Forces and potentials from energy bounds for ¹A₁′, ³E′ and ¹E′ in HeH₃³⁺ (centred triangle, R = 1.5 bohr)

Two electrons move in the continuum around fixed nuclei: H(1), H(2) and H(3) form an equilateral triangle, at a distance R from He at its centre, where R = 1.5. In atomic units Ĥ = h₁ + h₂ + 1/r₁₂, with h = −∇²/2 − 2/r_He − 1/r_H(1) − 1/r_H(2) − 1/r_H(3). Energies omit the nuclear repulsion, 3·2/1.5 + 3·1/2.598 ≈ 5.155. The point group is D3h, with He at (0, 0, 0), H(1) at (1.50, 0, 0), H(2) at (−0.75, 1.30, 0) and H(3) at (−0.75, −1.30, 0). In each of the sectors ¹A₁′ (totally symmetric), ³E′ (transforming like x) and ¹E′, the levels are E₀ ≤ E₁ ≤ …, with each multiplet counted once. What does an enclosure of E₀ prove about the exact state?

Bounds are rounded outwards (lower ones and ρ down, upper ones up), and the factor 2λ + 2c − s is rounded up. Relative widths come from the printed numbers.

Certified lower bounds on the levels of h include −4.003 (1a₁′), −2.352 (1e′), −1.988 (2a₁′), −1.404 (2e′), −1.251 (3a₁′) and −1.119 (3e′). Their sums bound the levels of Ĥ, as the repulsion is positive. Bazley's projection, 1/r₁₂ ≥ (Q r₁₂ Q)⁻¹ with Q spanned by the pairs of 43 orbitals, restores part of it:

sector | some low configurations without repulsion | Bazley's E₀ ≥ | Bazley's E₁ ≥
¹A₁′ | (1a₁′)² −8.006, 1a₁′ 2a₁′ −5.991, 1a₁′ 3a₁′ −5.254 | −6.937 | −5.316
³E′ | 1a₁′ 1e′ −6.355, 1a₁′ 2e′ −5.407, 1a₁′ 3e′ −5.122 | −5.771 | −4.952
¹E′ | 1a₁′ 1e′ −6.355, 1a₁′ 2e′ −5.407, 1a₁′ 3e′ −5.122 | −5.665 | −4.946

A normalized ψ of K correlated Gaussians has λ = ⟨Ĥ⟩ and r = (Ĥ − λ)ψ. Even with half its kinetic energy, h is certified to stay above −6.4. So with T the electrons' kinetic energy and any s > 0, Ĥ + c ≥ (T + s)/2 for c = 12.8 + s/2. Given ρ ≤ E₁ and μ ≥ ⟨r|(Ĥ + c)⁻¹|r⟩, the weighted Temple inequality bounds λ − E₀ by ε = μ(ρ + c)/(ρ − λ). Where Bazley's bound on E₀ is closer, ε is the distance to that. The part χ of ψ orthogonal to the exact state lies above ρ and has ⟨χ|Ĥ − E₀|χ⟩ ≤ ε, so ‖χ‖² ≤ b = ε/(ρ − λ) and ⟨χ|T|χ⟩ ≤ τ = 2ε + (2λ + 2c − s)b. By hydrogen's inequality ⟨χ|1/r|χ⟩ ≤ ‖χ‖‖∇χ‖, its 1/r₁₂ is at most √(bτ), and its Σ1/r over both electrons twice that. For an operator A ≥ 0, √⟨A⟩ obeys the triangle inequality, so the exact mean lies between the two values (√⟨ψ|A|ψ⟩ ± √⟨χ|A|χ⟩)², once the larger is divided by 1 − b. Each step is rounded outwards, with μ covering the rounding of λ, and each ± has one more unit in its last digit for the rounding of the root before it. Each Σ1/r is averaged over equivalent centres.

¹A₁′ has ρ = −5.316, s = 2 and c = 13.8. Some smaller bases give:

K | λ | μ | ε | b | τ | √(T in ψ) ± √τ | exact T
16 | −6.8762 | 0.00323 | 0.0176 | 0.0113 | 0.170 | 1.779 ± 0.414 | [1.8, 4.9]
32 | −6.87733 | 0.000371 | 0.00202 | 0.00130 | 0.0195 | 1.779 ± 0.141 | [2.6, 3.7]
64 | −6.877463 | 3.35×10⁻⁵ | 0.000183 | 0.000118 | 0.00177 | 1.7791 ± 0.0422 | [3.01, 3.32]

At K = 128 (74 s), λ = −6.8774740 and μ = 2.81×10⁻⁶. Rounding up, ε = 0.0000153, b = 0.0000153/1.5614740 = 9.80×10⁻⁶, τ = 2·0.0000153 + 11.85·9.80×10⁻⁶ = 0.000147 and √(bτ) = 3.80×10⁻⁵.

A | mean in ψ | its root ± √(bound in χ) | exact mean | relative width
T | 3.16534 | 1.7791 ± 0.0123 | [3.121, 3.210] | 2.8%
1/r₁₂ | 1.000020 | 1.00001 ± 0.00618 | [0.987, 1.013] | 2.6%
Σ1/r_He | 3.485661 | 1.86699 ± 0.00873 | [3.453, 3.519] | 1.9%
Σ1/r_H(1) | 1.357171 | 1.16498 ± 0.00873 | [1.336, 1.378] | 3.1%

³E′ has ρ = −4.952, s = 2 and c = 13.8. Some smaller bases give:

K | λ | μ | ε | b | τ | √(T in ψ) ± √τ | exact T
16 | −5.7575 | 0.00720 | 0.0135 | 0.0168 | 0.264 | 1.746 ± 0.515 | [1.5, 5.2]
32 | −5.7601 | 0.00102 | 0.0109 | 0.0135 | 0.212 | 1.746 ± 0.462 | [1.6, 5.0]
64 | −5.76054 | 0.000126 | 0.00138 | 0.00171 | 0.0269 | 1.747 ± 0.166 | [2.4, 3.7]

At K = 128 (57 s), λ = −5.760589 and μ = 1.64×10⁻⁵. Rounding up, ε = 0.000180, b = 0.000180/0.808589 = 0.000223, τ = 2·0.000180 + 14.08·0.000223 = 0.00350 and √(bτ) = 0.000884.

A | mean in ψ | its root ± √(bound in χ) | exact mean | relative width
T | 3.05058 | 1.7466 ± 0.0593 | [2.84, 3.27] | 14%
1/r₁₂ | 0.56558 | 0.7521 ± 0.0299 | [0.521, 0.612] | 16%
Σ1/r_He | 2.61040 | 1.6157 ± 0.0422 | [2.47, 2.75] | 11%
Σ1/r_H(1) | 1.38532 | 1.1770 ± 0.0422 | [1.28, 1.49] | 15%

¹E′ has ρ = −4.946, s = 2 and c = 13.8. Some smaller bases give:

K | λ | μ | ε | b | τ | √(T in ψ) ± √τ | exact T
16 | −5.635 | 0.00977 | 0.030 | 0.0436 | 0.685 | 1.768 ± 0.829 | [0.8, 7.1]
32 | −5.6396 | 0.00128 | 0.0164 | 0.0237 | 0.373 | 1.768 ± 0.612 | [1.3, 5.9]
64 | −5.64014 | 0.000159 | 0.00203 | 0.00293 | 0.0461 | 1.768 ± 0.216 | [2.4, 4.0]

At K = 128 (58 s), λ = −5.640202 and μ = 2.23×10⁻⁵. Rounding up, ε = 0.000285, b = 0.000285/0.694202 = 0.000411, τ = 2·0.000285 + 14.32·0.000411 = 0.00646 and √(bτ) = 0.00163.

A | mean in ψ | its root ± √(bound in χ) | exact mean | relative width
T | 3.12562 | 1.7679 ± 0.0805 | [2.84, 3.42] | 19%
1/r₁₂ | 0.64357 | 0.8022 ± 0.0405 | [0.58, 0.72] | 22%
Σ1/r_He | 2.65801 | 1.6303 ± 0.0572 | [2.47, 2.85] | 14%
Σ1/r_H(1) | 1.36446 | 1.1681 ± 0.0572 | [1.23, 1.51] | 21%

The total energy E is E₀ ∈ [λ − ε, λ] plus the centres' own [5.1547, 5.1548]. The virial theorem gives the force on a uniform stretch, −R dE/dR = E + ⟨T⟩:

state | E | E + ⟨T⟩ | dE/dR | the frame tends to
¹A₁′ | [−1.7228, −1.7226] | [1.3982, 1.4874] | [−0.992, −0.932] | expand
³E′ | [−0.6061, −0.6057] | [2.2339, 2.6643] | [−1.78, −1.48] | expand
¹E′ | [−0.4858, −0.4854] | [2.3542, 2.9346] | [−1.96, −1.56] | expand

The exact means are ordered (with overlapping ones in braces) as follows.
T: {³E′, ¹E′, ¹A₁′}
1/r₁₂: {³E′, ¹E′} < ¹A₁′
Σ1/r_He: {³E′, ¹E′} < ¹A₁′
Σ1/r_H(1): {¹E′, ³E′, ¹A₁′}